A sum of squares for the XY model in a field on a star with five arms

Each site has a spin ½ with Pauli matrices X, Y, Z, and a string is a product of these. Enclose the lowest eigenvalue E₀ of
  (a) H = −X₁X₂ − X₁X₃ − X₁X₄ − X₁X₅ − X₁X₆ − Y₁Y₂ − Y₁Y₃ − Y₁Y₄ − Y₁Y₅ − Y₁Y₆ − Z₁ − Z₂ − Z₃ − Z₄ − Z₅ − Z₆
  (b) H = −X₁X₂ − X₁X₃ − X₁X₄ − X₁X₅ − X₁X₆ − Y₁Y₂ − Y₁Y₃ − Y₁Y₄ − Y₁Y₅ − Y₁Y₆ − 2Z₁ − 2Z₂ − 2Z₃ − 2Z₄ − 2Z₅ − 2Z₆
  (c) H = X₁X₂ + X₁X₃ + X₁X₄ + X₁X₅ + X₁X₆ − Y₁Y₂ − Y₁Y₃ − Y₁Y₄ − Y₁Y₅ − Y₁Y₆ − Z₁ − Z₂ − Z₃ − Z₄ − Z₅ − Z₆

Bounds are rounded outwards (lower ones down, upper ones up). Unless stated otherwise, percentages come from the rounded numbers as printed.

(a) Giving each term its own lowest eigenvalue, E₀ ≥ −16. The aim is to write the energy as a constant plus squares A†A, whose means cannot be negative. H is unchanged by the site permutations (2 3 4 5 6) and (2 3). Average the ground state over the group that these generate, and write ≃ between operators that then have equal means. Then H ≃ −5X₁X₂ − 5Y₁Y₂ − Z₁ − 5Z₂. In A†A, two strings with real coefficients leave a cross term only if they commute, and a relative factor i reverses that. Take
  A₁ = 1 − 5Z₁ − Z₄ + iY₁X₂ − iX₁Y₂ + iY₁X₃ − iX₁Y₃ + iY₁X₄ − iX₁Y₄ + iY₁X₅ − iX₁Y₅ + iY₁X₆ − iX₁Y₆
    A₁†A₁ = 37 − 10Z₁ − 2Z₄ + 8Z₁Z₄ − 10X₁X₂ − 10Y₁Y₂ − 10X₁X₃ − 10Y₁Y₃ − 8X₁X₄ − 8Y₁Y₄ − 10X₁X₅ − 10Y₁Y₅ − 10X₁X₆ − 10Y₁Y₆ − 2Z₁Z₂ + 2X₂X₃ + 2X₂X₄ + 2X₂X₅ + 2X₂X₆ + 2Y₂Y₃ + 2Y₂Y₄ + 2Y₂Y₅ + 2Y₂Y₆ − 2Z₁Z₃ + 2X₃X₄ + 2X₃X₅ + 2X₃X₆ + 2Y₃Y₄ + 2Y₃Y₅ + 2Y₃Y₆ + 2X₄X₅ + 2X₄X₆ + 2Y₄Y₅ + 2Y₄Y₆ − 2Z₁Z₅ + 2X₅X₆ + 2Y₅Y₆ − 2Z₁Z₆ ≃ 37 − 10Z₁ − 2Z₂ − 48X₁X₂ − 48Y₁Y₂ + 20X₂X₃ + 20Y₂Y₃
  A₂ = 2Y₁Y₂ − 3Y₁Y₃ − 2iY₁X₂ + 3iY₁X₃
    A₂†A₂ = 26 − 12Y₂Y₃ − 8Z₂ − 18Z₃ − 12X₂X₃ ≃ 26 − 12Y₂Y₃ − 26Z₂ − 12X₂X₃
Let W = 5A₁†A₁ + 8A₂†A₂, and compare it with the energy term by term:
operator | coefficient in W | in 48H
X₁X₂ | 5·(−48) = −240 | −240
Y₁Y₂ | 5·(−48) = −240 | −240
Z₁ | 5·(−10) = −50 | −48
Z₂ | 5·(−2) + 8·(−26) = −218 | −240
X₂X₃ | 5·20 + 8·(−12) = 4 | 0
Y₂Y₃ | 5·20 + 8·(−12) = 4 | 0
1 | 5·37 + 8·26 = 393 | 0
So 48H ≃ W − 393 + 2Z₁ − 22Z₂ − 4X₂X₃ − 4Y₂Y₃. As ⟨W⟩ ≥ 0 and no string's mean exceeds 1 in size, E₀ ≥ (−393 − 2 − 22 − 4 − 4)/48 = −425/48 ≥ −8.8542.

For an upper bound, take these blocks side by side (unnormalized, with Z = 1 on ↑):
  5|↑↑↑⟩ + 3|↑↑↓⟩ + 3|↑↓↑⟩ + |↑↓↓⟩ + 5|↓↑↑⟩ + |↓↑↓⟩ + |↓↓↑⟩ on sites 1, 3 and 4, with ⟨X₁⟩ = 62/71, ⟨Y₁⟩ = 0, ⟨Z₁⟩ = 17/71, ⟨Z₃⟩ = ⟨Z₄⟩ = 49/71, ⟨X₁X₃⟩ = ⟨X₁X₄⟩ = 42/71, ⟨Y₁Y₃⟩ = ⟨Y₁Y₄⟩ = 22/71
  3|↑⟩ + |↓⟩ on site 2, with ⟨X₂⟩ = 3/5, ⟨Y₂⟩ = 0, ⟨Z₂⟩ = 4/5
  3|↑⟩ + |↓⟩ on site 5, with ⟨X₅⟩ = 3/5, ⟨Y₅⟩ = 0, ⟨Z₅⟩ = 4/5
  3|↑⟩ + |↓⟩ on site 6, with ⟨X₆⟩ = 3/5, ⟨Y₆⟩ = 0, ⟨Z₆⟩ = 4/5
A term's mean is the product of its parts' means in the blocks. This gives ⟨H⟩ = −(62/71)·(3/5) − 42/71 − 42/71 − (62/71)·(3/5) − (62/71)·(3/5) − 22/71 − 22/71 − 17/71 − 4/5 − 49/71 − 49/71 − 4/5 − 4/5 = −525/71 ≤ −7.3943.

Hence −8.8542 ≤ E₀ ≤ −7.3943, a gap of 20% of the trial energy's depth below the spectrum's mean (at 0). Numerically (uncertified) E₀ ≈ −8.4721, so the upper bound has 74% of the slack. Of the unrounded lower bound's slack in the ground state, in shares rounded to add up, the squares in turn hold 13%, 17%, and the leftover terms 70%.

(b) Term by term, E₀ ≥ −22. Average as before. Then H ≃ −5X₁X₂ − 5Y₁Y₂ − 2Z₁ − 10Z₂. Take
  A₁ = 2 − Y₁Y₃ − 2Z₃ + iX₁Y₃
    A₁†A₁ = 10 − 4Y₁Y₃ − 8Z₃ − 2Z₁ − 4X₁X₃ ≃ 10 − 4Y₁Y₂ − 8Z₂ − 2Z₁ − 4X₁X₂
Let W = 5A₁†A₁:
operator | in W | in 4H
X₁X₂ | 5·(−4) = −20 | −20
Y₁Y₂ | 5·(−4) = −20 | −20
Z₁ | 5·(−2) = −10 | −8
Z₂ | 5·(−8) = −40 | −40
1 | 5·10 = 50 | 0
So 4H ≃ W − 50 + 2Z₁. Thus E₀ ≥ (−50 − 2)/4 = −13.

For an upper bound, take the state with Z₁ = Z₂ = Z₃ = Z₄ = Z₅ = Z₆ = 1. Only products of the fixed strings have nonzero means, so ⟨X₁X₂⟩ = ⟨X₁X₃⟩ = ⟨X₁X₄⟩ = ⟨X₁X₅⟩ = ⟨X₁X₆⟩ = ⟨Y₁Y₂⟩ = ⟨Y₁Y₃⟩ = ⟨Y₁Y₄⟩ = ⟨Y₁Y₅⟩ = ⟨Y₁Y₆⟩ = 0. This gives ⟨H⟩ = −2 − 2 − 2 − 2 − 2 − 2 = −12.

Hence −13 ≤ E₀ ≤ −12, a gap of 8.3% of the trial energy's depth below the spectrum's mean (at 0). Numerically E₀ ≈ −12.4721, so the lower bound has 53% of the slack.

(c) Term by term, E₀ ≥ −16. Average as before. Then H ≃ 5X₁X₂ − 5Y₁Y₂ − Z₁ − 5Z₂. Take
  A₁ = 1 − 5Z₁ + Z₅ − iY₁X₂ − iX₁Y₂ − iY₁X₃ − iX₁Y₃ − iY₁X₄ − iX₁Y₄ − iY₁X₅ − iX₁Y₅ − iY₁X₆ − iX₁Y₆
    A₁†A₁ = 37 − 10Z₁ + 2Z₅ − 8Z₁Z₅ + 10X₁X₂ − 10Y₁Y₂ + 10X₁X₃ − 10Y₁Y₃ + 10X₁X₄ − 10Y₁Y₄ + 8X₁X₅ − 8Y₁Y₅ + 10X₁X₆ − 10Y₁Y₆ + 2Z₁Z₂ + 2X₂X₃ + 2X₂X₄ + 2X₂X₅ + 2X₂X₆ + 2Y₂Y₃ + 2Y₂Y₄ + 2Y₂Y₅ + 2Y₂Y₆ + 2Z₁Z₃ + 2X₃X₄ + 2X₃X₅ + 2X₃X₆ + 2Y₃Y₄ + 2Y₃Y₅ + 2Y₃Y₆ + 2Z₁Z₄ + 2X₄X₅ + 2X₄X₆ + 2Y₄Y₅ + 2Y₄Y₆ + 2X₅X₆ + 2Y₅Y₆ + 2Z₁Z₆ ≃ 37 − 10Z₁ + 2Z₂ + 48X₁X₂ − 48Y₁Y₂ + 20X₂X₃ + 20Y₂Y₃
  A₂ = 6Y₁ − Y₅ − 6Y₁Z₅ − Z₁Y₅
    A₂² = 74 − 12Y₁Y₅ − 72Z₅ + 2Z₁ + 12X₁X₅ ≃ 74 − 12Y₁Y₂ − 72Z₂ + 2Z₁ + 12X₁X₂
  A₃ = Y₃ − Y₄ − iX₃ + iX₄
    A₃†A₃ = 4 − 2Y₃Y₄ − 2Z₃ − 2Z₄ − 2X₃X₄ ≃ 4 − 2Y₂Y₃ − 4Z₂ − 2X₂X₃
Let W = 6A₁†A₁ + A₂² + 60A₃†A₃:
operator | in W | in 60H
X₁X₂ | 6·48 + 12 = 300 | 300
Y₁Y₂ | 6·(−48) − 12 = −300 | −300
Z₁ | 6·(−10) + 2 = −58 | −60
Z₂ | 6·2 − 72 + 60·(−4) = −300 | −300
X₂X₃ | 6·20 + 60·(−2) = 0 | 0
Y₂Y₃ | 6·20 + 60·(−2) = 0 | 0
1 | 6·37 + 74 + 60·4 = 536 | 0
So 60H ≃ W − 536 − 2Z₁. Thus E₀ ≥ (−536 − 2)/60 = −269/30 ≥ −8.9667.

For an upper bound, start from the state with Z₁ = Z₂ = Z₃ = Z₄ = Z₅ = Z₆ = 1. With c = cos θ and s = sin θ, U = exp(iθG/2) has U†PU = cP + i·sPG if P anticommutes with G. Apply U in turn for
  G = X₁Y₃, c₁ = 21/29, s₁ = 20/29
  G = Y₁X₆, c₂ = 4/5, s₂ = 3/5
  G = Y₁X₂, c₃ = 15/17, s₃ = 8/17
  G = Y₁X₄, c₄ = 15/17, s₄ = 8/17
Only products of the fixed strings have nonzero means in the starting state, so ⟨X₁X₂⟩ = −c₁c₂s₃c₄ = −2016/8381, ⟨X₁X₃⟩ = −s₁c₂c₃c₄ = −3600/8381, ⟨X₁X₄⟩ = −c₁c₂c₃s₄ = −2016/8381, ⟨X₁X₅⟩ = ⟨Y₁Y₅⟩ = 0, ⟨X₁X₆⟩ = −c₁s₂c₃c₄ = −2835/8381, ⟨Y₁Y₂⟩ = s₃ = 8/17, ⟨Y₁Y₃⟩ = s₁ = 20/29, ⟨Y₁Y₄⟩ = s₄ = 8/17, ⟨Y₁Y₆⟩ = s₂ = 3/5, ⟨Z₁⟩ = c₁c₂c₃c₄ = 3780/8381, ⟨Z₂⟩ = c₃ = 15/17, ⟨Z₃⟩ = c₁ = 21/29, ⟨Z₄⟩ = c₄ = 15/17, ⟨Z₅⟩ = 1, ⟨Z₆⟩ = c₂ = 4/5. This gives ⟨H⟩ = −2016/8381 − 3600/8381 − 2016/8381 − 2835/8381 − 8/17 − 20/29 − 8/17 − 3/5 − 3780/8381 − 15/17 − 21/29 − 15/17 − 1 − 4/5 ≤ −8.2195.

Hence −8.9667 ≤ E₀ ≤ −8.2195, a gap of 9.1% of the trial energy's depth below the spectrum's mean (at 0). Numerically E₀ ≈ −8.8990, so the upper bound has 91% of the slack. The squares hold 33%, 38%, 0%, and the leftover terms 29%.